Raising a lower bound with batches of operators: the π electrons of the cyclopentadienyl radical

The cyclopentadienyl radical (C₅H₅, SMILES C1=CC=C[CH]1, with its heavy atoms numbered from the left). Bond lengths in Å: C1–C2, C3–C4 1.37; C2–C3 1.46; C4–C5, C1–C5 1.42. We keep 5 electrons in 5 atom-centred combinations of ROHF/6-31G* orbitals of the doublet, and freeze the other 30. They are 1 = p(C1), 2 = p(C2), 3 = p(C3), 4 = p(C4), 5 = p(C5).

Let a_p and b_p remove an up and a down electron from orbital p, and E_pq = a_p†a_q + b_p†b_q. Then H = Σ h_pq E_pq + ½ Σ (pq|rs) (E_pq E_rs − δ_qr E_ps) is defined by these rounded integrals, with h_pq = h_qp and (pq|rs) = (qp|rs) = (rs|pq). Any others are set to zero. That can drop small repulsion integrals. With that and the rounding, this H is only a model of the active space. Energies are in millihartree.
h11 = −1416, h22 = −1406, h33 = −1406, h44 = −1416, h55 = −1397, h12 = −139, h13 = −6, h14 = −6, h15 = −128, h23 = −118, h24 = −6, h25 = −6, h34 = −139, h35 = −6, h45 = −128
(11|11) = 617, (11|22) = 329, (11|33) = 215, (11|44) = 213, (11|55) = 319, (22|22) = 612, (22|33) = 312, (22|44) = 215, (22|55) = 218, (33|33) = 612, (33|44) = 329, (33|55) = 218, (44|44) = 617, (44|55) = 319, (55|55) = 608
(12|12) = 6, (15|15) = 5, (23|23) = 5, (34|34) = 6, (45|45) = 5
(11|12) = −9, (11|13) = 4, (11|14) = 5, (11|15) = −7, (11|23) = −2, (11|25) = 4, (11|35) = 2, (11|45) = −2, (22|12) = −8, (22|13) = 4, (22|14) = 2, (22|15) = −3, (22|23) = −8, (22|24) = 5, (22|25) = 6, (22|34) = −2, (22|35) = 2, (33|12) = −2, (33|13) = 5, (33|14) = 2, (33|23) = −8, (33|24) = 4, (33|25) = 2, (33|34) = −8, (33|35) = 6, (33|45) = −3, (44|14) = 5, (44|15) = −2, (44|23) = −2, (44|24) = 4, (44|25) = 2, (44|34) = −9, (44|35) = 4, (44|45) = −7, (55|12) = −3, (55|14) = 4, (55|15) = −6, (55|25) = 5, (55|34) = −3, (55|35) = 5, (55|45) = −6

E₀ is the lowest energy of this finite-basis H for 5 electrons with total spin 1/2. ⟨H⟩ is linear in the moments γ_pq = ⟨E_pq⟩ and Γ(pq|rs) = ⟨E_pq E_rs⟩ − δ_qr γ_ps, the spin-free one- and two-electron reduced density matrices (RDMs). As H is real, we can take the state to be real, with γ_pq = γ_qp and Γ(pq|rs) = Γ(rs|pq) = Γ(qp|sr). Minimizing ⟨H⟩ over all values of the moments that meet a chosen set of necessary conditions is a semidefinite program, and gives a lower bound (the variational 2-RDM method, or bootstrap).

Our operators are the excitations E_pq, the triplet excitations M_pq = √6 b_p†a_q, the singlet pairs S_pq = b_q a_p + b_p a_q, the triplet pairs T_pq = √6 a_q a_p, the hole pairs S† and T†, and c_p = √2 a_p and c†. The square roots only clear fractions. Averaging a state over all directions of its spin leaves γ and Γ unchanged, so we always do so, for trial states too. Then γ and Γ determine the averages of our operators' products.

The N-representability conditions that we impose are:
- Sum rules, two for the number of electrons and one for the total spin: Σ γ_pp = 5, Σ_r Γ(pq|rr) = 4γ_pq and Σ Γ(pq|qp) = −4.
- Box bounds: 0 ≤ γ_pp ≤ 2, 0 ≤ Γ(pp|qq) ≤ 4, and any other γ is within ±1 and Γ within ±2.
- ⟨A†A⟩ ≥ 0 for each single operator A above.
- The square O†O has ⟨O†O⟩ ≥ 0 for every real combination O of the operators in a chosen basis, so that their moment matrix ⟨A†B⟩ is positive semidefinite. It has a block for each type of operator, and the constant 1 counts as type E. Complete blocks give the P (S, T), Q (S†, T†) and G (E, M) conditions.

This H is small enough to diagonalize, so we do that first. To make a trial state, we take the main kets of the exact lowest state, and optimize and round their amplitudes. This trial state, which we don't normalize, gives an upper bound. In its kets, pq creates the singlet pair a_p†b_q† + a_q†b_p†, pp creates a_p†b_p†, and a lone p creates a_p†.
ψ = 50|12 34 5⟩ − 26|11 34 2⟩ − 26|11 44 2⟩ − 26|11 44 3⟩ − 26|12 44 3⟩ + 25|12 33 5⟩ + 25|22 34 5⟩ + 24|11 33 5⟩ + 24|11 34 5⟩ + 24|12 44 5⟩ + 24|22 44 5⟩ − 23|13 25 4⟩ − 21|12 55 3⟩ − 21|34 55 2⟩ + 19|15 24 3⟩ + 18|11 33 4⟩ + 18|22 44 1⟩ + 17|11 44 5⟩ − 16|11 45 3⟩ − 16|14 22 5⟩ − 16|15 44 2⟩ + 16|22 33 5⟩ + 15|12 33 4⟩ + 15|22 34 1⟩ − 12|11 33 2⟩ − 12|11 45 2⟩ − 12|11 55 3⟩ − 12|15 44 3⟩ − 12|22 44 3⟩ − 12|44 55 2⟩ − 11|13 22 5⟩ − 11|22 55 3⟩ − 11|24 33 5⟩ − 11|33 55 2⟩ − 10|11 35 2⟩ − 10|25 44 3⟩ − 9|14 33 5⟩ − 9|15 33 2⟩ − 9|22 45 3⟩ + 8|14 55 2⟩ + 8|14 55 3⟩ − 7|15 22 4⟩ + 7|15 33 4⟩ − 7|23 55 1⟩ − 7|23 55 4⟩ − 6|12 55 4⟩ + 6|22 33 1⟩ + 6|22 33 4⟩ − 6|22 55 4⟩ − 6|33 55 1⟩ − 6|34 55 1⟩ − 5|11 55 4⟩ − 5|15 22 3⟩ − 5|33 45 2⟩ − 5|44 55 1⟩ + 4|11 24 5⟩ − 4|11 55 2⟩ + 4|13 44 5⟩ − 4|13 45 2⟩ − 4|44 55 3⟩ + 3|11 23 5⟩ + 3|23 44 5⟩
Its energy is U ≈ −4903.522, and its correlation energy, counted from the determinant of its most occupied natural orbitals, is 55. The orbitals hold 1.09, 0.96, 0.96, 1.09 and 0.90 electrons. By the gap we mean U minus the lower bound, and by a gain or loss a rise or fall of the lower bound. We also solve with complete blocks beforehand, and use that bound and E₀ to judge our progress and decide when to stop.

We start with these operators in the basis:
Complete blocks: S, T
The bound is then −5674.

For a large molecule, one solve for each operator is too slow, so here we add batches of up to 6. A candidate is an operator or small group that would give its block a negative eigenvalue at the minimizer, and its square is that of the lowest eigenvector. In each round we shortlist up to 80 candidates, by cheap estimates that use ψ. Choices are made before rounding, and ties or very near ties are broken arbitrarily. Gains, losses and computed bounds follow from the rounded gaps, so a very small gain or loss shows as zero. Moments, matrix entries, weights and other diagnostics are each rounded from unrounded values, so they can disagree in the last digits, or show as zero when small. Numbers are computed in floating point unless they are called proved. Proved bounds are rounded outwards, and the windows between them come from the printed numbers, as do percentages. By the minimizer we mean the optimal moments, taken near their analytic centre if they aren't unique.

If a square averages to −v at the minimizer, forcing it up to zero should raise the bound by about kv²/2, where k is its stiffness. A new operator often gains more than that, since it allows other squares too. One extra solve gives the stiffness of every square: 1/k = gᵀ(∇²Φ)⁻¹g, where g is the gradient of that average with respect to the independent moments, and Φ = −μ Σ log det is the interior-point solver's barrier, summed over the blocks and scalar inequalities, at the central path's point with μ = gap/200.

Candidates can overlap, if they push the minimizer the same way. With C_ij = g_iᵀ(∇²Φ)⁻¹g_j, the overlap of two is C_ij/√(C_ii C_jj), and a batch's joint estimate is the maximum of w·v − wᵀCw/2 over weights w ≥ 0. We fill batches in several ways: by violation per operator, by estimate per operator, by whatever adds most to the joint estimate per operator, and by estimate within each of the two most promising blocks, if that gives a full batch that is new. To offset the factors √6, we divide the violations in blocks M, T and T† by 3 before comparing them. We then solve again for each batch and keep the best. The gains of single candidates and pairs are shown only for comparison, and the pairs are mostly those with the lowest and highest overlaps.

The dual solution is a certificate: it writes ⟨H⟩ as the bound plus nonnegative terms, such as weighted squares. A term's slack is its value in ψ, so the slacks add up to the gap and show where the bound, or ψ, falls short. In a tight certificate, an operator's square can therefore have a large weight only if the operator nearly annihilates ψ. A certificate's split into squares isn't unique, so squares that we quote in different places can come from different splits.

Round 1. The gap is 770.
Slack in each block or other part of the certificate, leaving out any that rounds to zero: single operators 108, S 480, T 182.
Terms with most slack, taking at most one from each block: the square of S11 + S44 + 0.8 S12 + 0.8 S34 + … with weight 17 has 169; the square of T23 − 0.92 T15 + 0.92 T45 + 0.68 T12 + … with weight 12 has 118.
The off-diagonal moments that lower the minimizer's energy most, relative to ψ, are γ23 = 0.62 (0.25 in ψ; coefficient −236 in ⟨H⟩, counting every term with this moment), γ15 = 0.68 (0.46 in ψ; coefficient −256 in ⟨H⟩) and γ45 = 0.68 (0.46 in ψ; coefficient −256 in ⟨H⟩).
The candidates in any of the batches:
add | lowest eigenvector of the enlarged matrix | eigenvalue −v | eigenvector's square in ψ | k | kv²/2 | gain
M13, M14, M24, M53 | 0.5 M24 + 0.5 M14 + 0.5 M13 + 0.5 M53 | −4.8 | 0.47 | 32 | 369 | 202
M14, M24 | 0.7 M14 + 0.7 M24 | −2.8 | 0.32 | 38 | 149 | 101
M31, M41 | 0.7 M41 + 0.7 M31 | −2.8 | 0.32 | 38 | 149 | 101
M42, M52 | 0.7 M42 + 0.7 M52 | −2.8 | 0.93 | 34 | 133 | 84
S34†, S44†, S45† | 0.7 S44† + 0.5 S34† + 0.4 S45† | −1.8 | 0.05 | 82 | 133 | 89
Some pairs of them:
one | other | overlap | gain from both
M13, M14, M24, M53 | M31, M41 | 0.53 | 246
M13, M14, M24, M53 | M42, M52 | −0.09 | 249
M31, M41 | M42, M52 | −0.07 | 202
M31, M41 | S34†, S44†, S45† | 0.26 | 146
The batches:
filled by | candidates | sum of estimates | joint estimate | gain
most violated | S34†, S44†, S45†; M14, M24 | 282 | 246 | 143
highest estimates | M13, M14, M24, M53; M31, M41 | 518 | 379 | 246
best joint estimate | M13, M14, M24, M53; M42, M52 | 502 | 546 | 249
We keep M13, M14, M24, M42, M52 and M53. The new certificate has M52 in the square of M52 + 0.73 M42 + 0.49 M53 + 0.25 M14 + …, with weight 14.

Round 2. The gap is 521.
Slack by part: single operators 32, M 62, S 285, T 142.
Off the diagonal, the energy is lowered most by γ23 = 0.57 (0.25 in ψ; coefficient −236 in ⟨H⟩).
The candidates in any of the batches:
add | eigenvector | −v | in ψ | k | kv²/2 | gain
E11, E22, E44 | 0.7 E44 − 0.5 E11 − 0.5 E22 | −1.1 | 0.29 | 180 | 109 | 56
E11, E33 | 0.7 E11 − 0.7 E33 | −0.63 | 0.34 | 200 | 40 | 27
M12 | 0.6 M53 + 0.5 M52 + 0.5 M12 + 0.3 M14 + … | −0.80 | 1.2 | 24 | 8 | 11
M15 | 0.8 M24 + 0.5 M15 + 0.3 M13 + 0.2 M14 + … | −0.92 | 0.58 | 26 | 11 | 13
M34 | 0.6 M24 − 0.5 M52 + 0.4 M14 + 0.3 M34 + … | −0.30 | 0.77 | 65 | 3 | 7
M54 | 0.6 M13 + 0.5 M54 + 0.4 M14 + 0.3 M24 + … | −0.76 | 0.58 | 27 | 8 | 11
S12†, S22† | 0.8 S22† + 0.6 S12† | −0.90 | 0.067 | 66 | 27 | 19
S33†, S34† | 0.7 S33† + 0.7 S34† | −1.3 | 0.07 | 59 | 50 | 33
Some pairs of them:
one | other | overlap | gain from both
E11, E22, E44 | M15 | 0.40 | 57
E11, E22, E44 | S33†, S34† | 0.12 | 83
M12 | S12†, S22† | −0.32 | 36
M15 | S12†, S22† | 0.36 | 23
The batches:
filled by | candidates | sum of estimates | joint estimate | gain
most violated | S33†, S34†; S12†, S22†; E11, E33 | 117 | 97 | 62
highest estimates | E11, E22, E44; S33†, S34†; M15 | 170 | 142 | 83
best joint estimate | E11, E22, E44; M12; M54; M34 | 128 | 162 | 117
We keep E11, E22, E44, M12, M34 and M54. To see why E11 and E44 go together, note that E11|12 34 5⟩ = E44|12 34 5⟩. So this ket of ψ is annihilated by E11 − E44. Its square averages to 0.73 in ψ, against 1.5 for E11 alone. The new certificate has E11 in the square of E44 − 0.61 E11 − 0.48 E22, with weight 77.

Round 3. The gap is 404.
The candidates in any of the batches:
add | eigenvector | −v | in ψ | k | kv²/2 | gain
1 | 0.5 E11 + 0.5 E22 − 0.4 E44 − 0.6 | −0.15 | 0.13 | 2000 | 23 | 19
E14, E24 | 0.7 E24 + 0.5 E14 − 0.4 E11 + 0.3 E44 + … | −0.78 | 0.45 | 100 | 30 | 24
E23 | 0.6 E11 − 0.5 E44 − 0.5 E23 + 0.4 E22 | −0.32 | 0.33 | 320 | 16 | 23
E24 | 0.7 E24 − 0.5 E11 + 0.4 E44 − 0.2 E22 | −0.42 | 0.57 | 130 | 11 | 14
E33 | 0.8 E11 − 0.6 E33 − 0.2 E44 − 0.08 E22 | −0.70 | 0.31 | 190 | 47 | 33
E34 | 0.7 E11 − 0.5 E34 − 0.5 E44 + 0.1 E22 | −0.32 | 0.25 | 270 | 14 | 16
E55 | 0.7 E22 − 0.6 E55 − 0.2 E44 − 0.09 E11 | −0.73 | 0.32 | 170 | 45 | 32
M21, M31, M41 | 0.7 M31 + 0.5 M21 + 0.5 M41 − 0.2 M34 + … | −3.1 | 0.51 | 14 | 67 | 57
M25, M35, M45 | 0.6 M35 + 0.6 M25 + 0.4 M45 + 0.2 M34 + … | −2.7 | 0.77 | 16 | 58 | 55
M33 | 0.5 M34 − 0.5 M52 − 0.4 M33 − 0.3 M12 + … | −0.31 | 0.56 | 84 | 4 | 6
S23†, S33† | 0.8 S33† + 0.6 S23† | −1.1 | 0.31 | 63 | 38 | 34
S23†, S33†, S34† | 0.8 S33† + 0.5 S23† + 0.4 S34† | −1.5 | 0.07 | 60 | 68 | 54
Some pairs of them:
one | other | overlap | gain from both
E23 | E24 | 0.45 | 25
E33 | M33 | −0.25 | 49
E55 | M33 | −0.18 | 39
M21, M31, M41 | S23†, S33† | 0.46 | 67
The batches:
filled by | candidates | sum of estimates | joint estimate | gain
most violated | E55; E33; S23†, S33†; E24; E34 | 155 | 108 | 127
highest estimates | E33; E55; S23†, S33†, S34†; 1 | 183 | 132 | 117
best joint estimate | E33; E55; M33; S23†, S33†, S34† | 164 | 154 | 144
block E only | E33; E55; 1; E23; E14, E24 | 161 | 112 | 137
block M only | M21, M31, M41; M25, M35, M45 | 125 | 102 | 104
We keep E33, E55, M33, S23†, S33† and S34†.

Round 4. The gap is 259.7.
Terms with most slack: the square of S11 + 0.41 S44 − 0.36 S13 − 0.23 S35 + … with weight 23 has 44; the square of T35 − 0.79 T25 + 0.72 T23 − 0.62 T15 + … with weight 11 has 40.
The candidates in any of the batches:
add | eigenvector | −v | in ψ | k | kv²/2 | gain
E12 | 0.6 E22 + 0.5 E12 − 0.4 E55 − 0.3 E11 + … | −0.30 | 0.12 | 200 | 9.0 | 14.0
E13, E42, E52 | 0.6 E42 + 0.5 E13 + 0.5 E52 − 0.3 E55 + … | −1.3 | 0.41 | 90 | 76 | 41.4
E23 | 0.6 E11 − 0.5 E44 − 0.4 E33 − 0.4 E23 + … | −0.16 | 0.18 | 490 | 6.3 | 9.7
E54 | 0.6 E44 − 0.5 E11 + 0.4 E54 − 0.3 E55 + … | −0.22 | 0.12 | 340 | 8.2 | 12.0
M23, M43 | 0.6 M43 + 0.5 M23 + 0.3 M33 + 0.3 M53 + … | −1.6 | 0.22 | 20 | 26 | 35.2
S12†, S22† | 0.7 S22† + 0.5 S12† + 0.4 S23† + 0.3 S33† + … | −0.87 | 0.019 | 24 | 9.1 | 8.2
S44† | 0.8 S44† + 0.5 S34† − 0.3 S23† − 0.1 S33† | −0.49 | 0.10 | 75 | 9.0 | 6.7
T15†, T24†, T34† | 0.7 T34† + 0.5 T24† − 0.5 T15† | −1.1 | 0.43 | 69 | 42 | 24.5
Some pairs of them:
one | other | overlap | gain from both
E12 | E54 | −0.27 | 33.1
E12 | S12†, S22† | 0.41 | 16.2
E13, E42, E52 | E23 | 0.00 | 48.9
E23 | T15†, T24†, T34† | 0.46 | 26.5
The batches:
filled by | candidates | sum of estimates | joint estimate | gain
most violated | S44†; E13, E42, E52; S12†, S22† | 94.1 | 84 | 53.5
highest estimates | E13, E42, E52; M23, M43; E12 | 111.0 | 94 | 75.2
best joint estimate | E13, E42, E52; T15†, T24†, T34† | 118 | 117 | 46.6
block E only | E13, E42, E52; E12; E54; E23 | 99.5 | 106 | 81.2
We keep E12, E13, E23, E42, E52 and E54.

Round 5. The gap is 178.5.
Slack by part: E 57, M 37, S 52, S† 2, T 31.
Terms with most slack: the square of E44 − 0.85 E22 − 0.65 E11 + 0.3 E55 + … with weight 53 has 30; the square of M24 + 0.74 M33 + 0.71 M14 + 0.69 M12 + … with weight 8.9 has 24.
The candidates in any of the batches:
add | eigenvector | −v | in ψ | k | kv²/2 | gain
E24 | 0.6 E24 + 0.4 E13 + 0.3 E44 − 0.3 E23 + … | −0.23 | 0.30 | 230 | 6.1 | 7.5
E34 | 0.6 E44 + 0.5 E34 − 0.4 E22 − 0.4 E33 + … | −0.28 | 0.076 | 240 | 9.4 | 12.8
E41 | 0.6 E41 + 0.4 E22 + 0.4 E52 − 0.3 E33 + … | −0.32 | 0.43 | 60 | 3.1 | 5.7
E43 | 0.5 E43 − 0.5 E55 + 0.4 E33 + 0.3 E13 + … | −0.16 | 0.14 | 360 | 4.6 | 7.6
E45 | 0.5 E55 + 0.5 E45 − 0.4 E44 − 0.3 E11 + … | −0.29 | 0.31 | 130 | 5.5 | 8.0
E51 | 0.6 E11 + 0.5 E51 − 0.4 E44 − 0.3 E55 + … | −0.24 | 0.20 | 220 | 6.3 | 9.1
E53 | 0.7 E53 + 0.5 E13 − 0.3 E11 + 0.3 E42 + … | −0.45 | 0.17 | 73 | 7.4 | 6.8
M22 | 0.5 M12 + 0.4 M22 + 0.4 M33 + 0.4 M53 + … | −0.63 | 0.39 | 28 | 5.6 | 9.4
M23, M43 | 0.5 M43 + 0.5 M23 + 0.4 M53 + 0.4 M13 + … | −1.5 | 0.16 | 27 | 30 | 33.0
M41 | 0.6 M42 − 0.5 M41 + 0.4 M53 + 0.3 M33 + … | −0.52 | 0.26 | 27 | 3.7 | 4.9
M43 | 0.6 M43 + 0.4 M53 + 0.4 M33 + 0.3 M13 + … | −0.83 | 0.27 | 24 | 8.3 | 9.1
M44 | 0.5 M54 + 0.4 M44 + 0.4 M14 + 0.3 M24 + … | −0.60 | 0.24 | 34 | 6.1 | 9.2
M45 | 0.6 M45 + 0.4 M34 − 0.3 M42 − 0.3 M33 + … | −0.65 | 0.35 | 17 | 3.6 | 7.0
S22† | 0.7 S22† + 0.7 S23† − 0.2 S34† + 0.1 S33† | −0.19 | 0.28 | 81 | 1.5 | 1.3
S44† | 0.7 S44† + 0.6 S34† + 0.2 S33† − 0.2 S23† | −0.54 | 0.057 | 56 | 8.2 | 7.6
Some pairs of them:
one | other | overlap | gain from both
E34 | S44† | 0.87 | 13.1
E41 | E43 | 0.14 | 11.1
E41 | M45 | 0.71 | 9.7
E43 | M43 | −0.35 | 25.5
The batches:
filled by | candidates | sum of estimates | joint estimate | gain
most violated | S44†; E53; E41; E45; E34; M43 | 41.9 | 38 | 46.9
highest estimates | M23, M43; E34; S44†; E53; E51 | 61.3 | 62 | 67.8
best joint estimate | M23, M43; S44†; M22; M44; S22† | 51.4 | 86 | 70.0
block M only | M23, M43; M44; M22; M41; M45 | 49.0 | 44 | 54.0
block E only | E34; E53; E51; E24; E45; E43 | 39.3 | 26 | 51.1
We keep M22, M23, M43, M44, S22† and S44†. Note that M12|22 34 5⟩ = −M22|12 34 5⟩. These kets have amplitudes 25 and 50 in ψ, so they cancel in M12 + 0.5 M22. Its square averages to 0.35 in ψ, against 0.92 for M12 alone. The new certificate has M22 in the square of M12 + 0.52 M52 + 0.51 M22 − 0.26 M13 + …, with weight 15, and its cross terms with M22 supply 3.9 of the coefficient 8 of Γ(13|22) in ⟨H⟩.

Round 6. The gap is 108.5.
Off the diagonal, the energy is lowered most by γ23 = 0.43 (0.25 in ψ; coefficient −236 in ⟨H⟩), γ45 = 0.59 (0.46 in ψ; coefficient −256 in ⟨H⟩) and γ15 = 0.480 (0.457 in ψ; coefficient −256 in ⟨H⟩).
The candidates in any of the batches:
add | eigenvector | −v | in ψ | k | kv²/2 | gain
E15 | 0.6 E15 + 0.5 E55 − 0.4 E12 − 0.3 E22 + … | −0.30 | 0.15 | 86 | 3.9 | 8.2
E21 | 0.7 E11 + 0.5 E21 − 0.4 E22 − 0.3 E55 + … | −0.19 | 0.16 | 210 | 3.8 | 5.8
E32 | 0.4 E22 − 0.4 E33 − 0.4 E44 + 0.3 E32 + … | −0.080 | 0.067 | 660 | 2.1 | 4.5
E34 | 0.6 E44 − 0.5 E22 + 0.3 E34 − 0.3 E33 + … | −0.084 | 0.11 | 1100 | 3.9 | 5.2
E43 | 0.5 E55 − 0.5 E33 − 0.4 E43 + 0.3 E44 + … | −0.12 | 0.11 | 680 | 4.9 | 5.3
E51 | 0.6 E51 + 0.6 E11 − 0.3 E54 − 0.3 E44 + … | −0.31 | 0.29 | 110 | 5.3 | 7.7
E53 | 0.7 E53 + 0.4 E13 − 0.4 E11 + 0.3 E23 + … | −0.34 | 0.10 | 55 | 3.2 | 3.0
M51 | 0.5 M51 + 0.4 M54 + 0.3 M14 + 0.3 M44 + … | −0.60 | 0.35 | 18 | 3.2 | 4.4
S11†, S15†, S45† | 0.6 S11† + 0.5 S15† − 0.4 S44† − 0.4 S45† + … | −0.77 | 0.068 | 13 | 3.9 | 10.0
S11†, S15†, S55† | 0.6 S15† + 0.5 S11† + 0.4 S55† − 0.3 S44† + … | −0.65 | 0.022 | 20 | 4.2 | 8.1
S12† | 0.7 S22† + 0.4 S12† − 0.3 S34† + 0.3 S23† + … | −0.11 | 0.042 | 160 | 1.0 | 0.8
S13† | 0.6 S34† + 0.5 S44† + 0.5 S33† + 0.4 S13† + … | −0.092 | 0.094 | 260 | 1.1 | 1.7
S35† | 0.7 S33† + 0.5 S35† + 0.4 S23† + 0.3 S34† + … | −0.13 | 0.040 | 110 | 0.9 | 1.5
S45† | 0.8 S44† + 0.4 S34† + 0.4 S45† − 0.2 S23† + … | −0.16 | 0.012 | 230 | 2.9 | 3.1
Some pairs of them:
one | other | overlap | gain from both
E34 | S11†, S15†, S45† | 0.08 | 11.9
E53 | S35† | 0.51 | 3.4
M51 | S11†, S15†, S45† | 0.60 | 10.7
S13† | S35† | −0.16 | 4.8
The batches:
filled by | candidates | sum of estimates | joint estimate | gain
most violated | E53; E51; E15; S11†, S15†, S45† | 16.3 | 11 | 23.8
highest estimates | E51; E43; E21; E15; E34; M51 | 25.0 | 15 | 35.2
best joint estimate | E51; E43; E34; E21; S12†; E32 | 21.0 | 16 | 32.0
block E only | E51; E43; E21; E15; E34; E53 | 25.0 | 15 | 38.1
block S† only | S45†; S11†, S15†, S55†; S13†; S35† | 9.1 | 7.4 | 23.1
We keep E15, E21, E34, E43, E51 and E53.

Round 7. The gap is 70.4.
Terms with most slack: the square of E44 − 0.98 E22 − 0.93 E11 + 0.65 E55 + … with weight 44 has 11; the square of S22 − 0.93 S12 + 0.8 S44 + 0.78 S55 + … with weight 11 has 6.
Off the diagonal, the energy is lowered most by γ23 = 0.51 (0.25 in ψ; coefficient −236 in ⟨H⟩), γ45 = 0.58 (0.46 in ψ; coefficient −256 in ⟨H⟩) and Γ(23|33) = 0.25 (0.10 in ψ; coefficient −16 in ⟨H⟩).
The candidates in any of the batches:
add | eigenvector | −v | in ψ | k | kv²/2 | gain
E14 | 0.7 E14 + 0.4 E33 + 0.3 E23 − 0.2 E22 + … | −0.12 | 0.14 | 140 | 1.0 | 1.3
E25 | 0.5 E25 − 0.4 E13 − 0.4 E55 − 0.3 E23 + … | −0.10 | 0.12 | 210 | 1.1 | 3.5
E31 | 0.6 E11 − 0.4 E31 − 0.3 E54 − 0.3 E53 + … | −0.055 | 0.32 | 130 | 0.2 | 0.8
E32 | 0.5 E22 − 0.4 E44 + 0.4 E32 − 0.4 E33 + … | −0.085 | 0.076 | 850 | 3.1 | 5.9
E41 | 0.6 E41 − 0.4 E11 − 0.3 E42 + 0.3 E55 + … | −0.22 | 0.12 | 110 | 2.7 | 4.7
E45 | 0.5 E45 + 0.5 E55 + 0.3 E13 − 0.3 E21 + … | −0.26 | 0.15 | 130 | 4.4 | 8.2
M55 | 0.5 M54 − 0.4 M12 − 0.4 M53 − 0.4 M55 + … | −0.24 | 0.16 | 110 | 3.2 | 3.6
S11† | 0.6 S34† + 0.5 S44† + 0.4 S11† + 0.3 S33† + … | −0.12 | 0.071 | 40 | 0.3 | 0.7
S12† | 0.7 S22† + 0.5 S12† + 0.4 S44† + 0.2 S23† + … | −0.18 | 0.080 | 160 | 2.6 | 2.9
S24† | 0.6 S23† + 0.6 S33† + 0.4 S24† + 0.3 S22† + … | −0.069 | 0.056 | 200 | 0.5 | 1.0
S25† | 0.6 S33† + 0.5 S34† + 0.4 S23† − 0.4 S25† + … | −0.086 | 0.059 | 84 | 0.3 | 0.7
S25†, S45†, S55† | 0.6 S55† + 0.6 S45† + 0.3 S44† − 0.3 S25† + … | −0.52 | 0.057 | 71 | 10 | 12.1
S45†, S55† | 0.6 S55† + 0.6 S45† + 0.4 S44† − 0.3 S33† + … | −0.42 | 0.10 | 77 | 6.8 | 9.4
Some pairs of them:
one | other | overlap | gain from both
E31 | S25† | −0.22 | 1.6
E45 | S25†, S45†, S55† | 0.65 | 15.1
E45 | S45†, S55† | 0.60 | 12.5
S12† | S25† | 0.18 | 3.2
The batches:
filled by | candidates | sum of estimates | joint estimate | gain
most violated | E45; E41; S45†, S55†; S12†; E14 | 17.5 | 12 | 24.4
highest estimates | E45; S45†, S55†; E32; M55; S12† | 20.1 | 13 | 20.9
best joint estimate | E45; E32; S12†; S25†, S45†, S55† | 20.1 | 14 | 20.5
block S† only | S45†, S55†; S12†; S24†; S25†; S11† | 10.5 | 10 | 19.4
block E only | E45; E32; E41; E14; E25; E31 | 12.5 | 8.9 | 26.7
We keep E14, E25, E31, E32, E41 and E45. The new certificate has E45 in the square of E55 − 0.86 E44 + 0.52 E45 − 0.46 E54 + …, with weight 60, and its cross terms with E45 supply −54 of the coefficient −256 of γ45 in ⟨H⟩.

Round 8. The gap is 43.7.
Terms with most slack: the square of E22 − 0.66 E44 + 0.51 E11 − 0.48 E55 + … with weight 73 has 5; the square of T45 + 0.76 T15 − 0.71 T34 + 0.31 T12 + … with weight 26 has 5.
The candidates in any of the batches:
add | eigenvector | −v | in ψ | k | kv²/2 | gain
E24 | 0.6 E14 + 0.5 E24 + 0.3 E41 + 0.2 E55 + … | −0.10 | 0.11 | 120 | 0.6 | 1.1
E35 | 0.7 E35 − 0.4 E31 − 0.3 E55 + 0.3 E25 + … | −0.14 | 0.090 | 89 | 0.9 | 1.7
M15 | 0.6 M24 + 0.5 M15 − 0.4 M23 + 0.3 M34 + … | −0.14 | 0.18 | 110 | 1.1 | 0.9
M21 | 0.5 M22 − 0.5 M21 − 0.4 M23 + 0.3 M33 + … | −0.17 | 0.13 | 110 | 1.6 | 2.3
M25 | 0.6 M23 + 0.4 M54 + 0.3 M25 + 0.3 M14 + … | −0.082 | 0.14 | 120 | 0.4 | 0.5
M32 | 0.5 M12 + 0.5 M32 + 0.4 M42 + 0.3 M52 + … | −0.13 | 0.10 | 140 | 1.2 | 1.3
M41 | 0.6 M43 + 0.4 M12 − 0.4 M42 + 0.3 M41 + … | −0.077 | 0.071 | 190 | 0.6 | 0.9
M45 | 0.6 M44 − 0.4 M45 + 0.4 M33 + 0.3 M13 + … | −0.13 | 0.13 | 96 | 0.8 | 1.8
S11†, S12†, S14†, S24† | 0.5 S11† + 0.4 S12† + 0.4 S44† − 0.4 S24† + … | −0.31 | 0.020 | 94 | 4.5 | 4.8
S11†, S12†, S45† | 0.6 S44† + 0.5 S12† + 0.4 S11† + 0.3 S22† + … | −0.24 | 0.015 | 60 | 1.7 | 3.6
S25† | 0.6 S23† − 0.5 S44† + 0.4 S22† − 0.3 S25† + … | −0.062 | 0.10 | 200 | 0.4 | 0.4
S45† | 0.8 S44† + 0.4 S34† + 0.3 S45† − 0.3 S23† + … | −0.073 | 0.012 | 530 | 1.4 | 1.3
Some pairs of them:
one | other | overlap | gain from both
E24 | S11†, S12†, S14†, S24† | 0.76 | 5.1
M21 | M25 | 0.49 | 3.4
M41 | S45† | 0.05 | 2.1
M45 | S11†, S12†, S14†, S24† | −0.06 | 6.4
The batches:
filled by | candidates | sum of estimates | joint estimate | gain
most violated | E35; E24; S11†, S12†, S45†; S25† | 3.6 | 2.7 | 6.5
highest estimates | M21; S45†; M32; M15; E35; M45 | 7.0 | 4.0 | 8.0
best joint estimate | M21; S45†; S11†, S12†, S14†, S24† | 7.5 | 6.1 | 7.0
block S† only | S45†; S11†, S12†, S14†, S24†; S25† | 6.3 | 5.4 | 6.8
block M only | M21; M32; M15; M45; M41; M25 | 5.7 | 3.3 | 8.2
We keep M15, M21, M25, M32, M41 and M45. The new certificate has M32 in the square of M12 + 0.56 M22 + 0.52 M52 + 0.5 M32 + 0.26 M42 + …, with weight 6.5, and its cross terms with M32 supply −3.4 of the coefficient −4 of Γ(22|34) in ⟨H⟩.

With 48 operators added, the bound is −4939.0 and the gap is 35.5. We stop here to keep the program small.

Gains from completing one block: E → 1.8; M → 8.3; S† → 14.3; T† → 0.8.
Completing every block, which gives all of P, Q and G, would leave a gap of 17.74. Adding the T1 and T2 conditions as well, ⟨O†O + OO†⟩ ≥ 0 for every cubic O, would leave 6.45.

The sum-of-squares certificate for the conditions that we chose, rounded to rational numbers and verified in exact arithmetic, proves E₀ ≥ −4939.1. These are some of its main squares:
weight | operator | slack
126 | E11 − 0.5 E44 − 0.42 E33 − 0.28 E12 + … | 2.8
124 | E22 − 0.49 E44 − 0.45 E55 + 0.29 E12 + … | 3.1
95 | E55 − 0.59 E33 − 0.39 E44 − 0.35 E54 + … | 3.6
48 | E44 − 0.98 E33 − 0.58 E43 + 0.55 E34 + … | 1.4
26 | S44 − 0.75 S34 − 0.53 S45 + 0.31 S33 + … | 0.7
13 | M21 − 0.93 M22 + 0.58 M23 − 0.51 M25 + … | 2.3
Note that M21|11 34 5⟩ = M22|12 34 5⟩. These kets have amplitudes 24 and 50 in ψ, so they cancel in M21 − 0.48 M22. Its square averages to 0.62 in ψ, against 1.3 for M21 alone.

With the trial state, we have proved −4939.1 ≤ E₀ ≤ −4903.5, a window of 35.6, or 65% of ψ's correlation energy. Our earlier diagonalization gave E₀ ≈ −4906.7, so the lower bound is off by 32.4 and the upper by 3.2.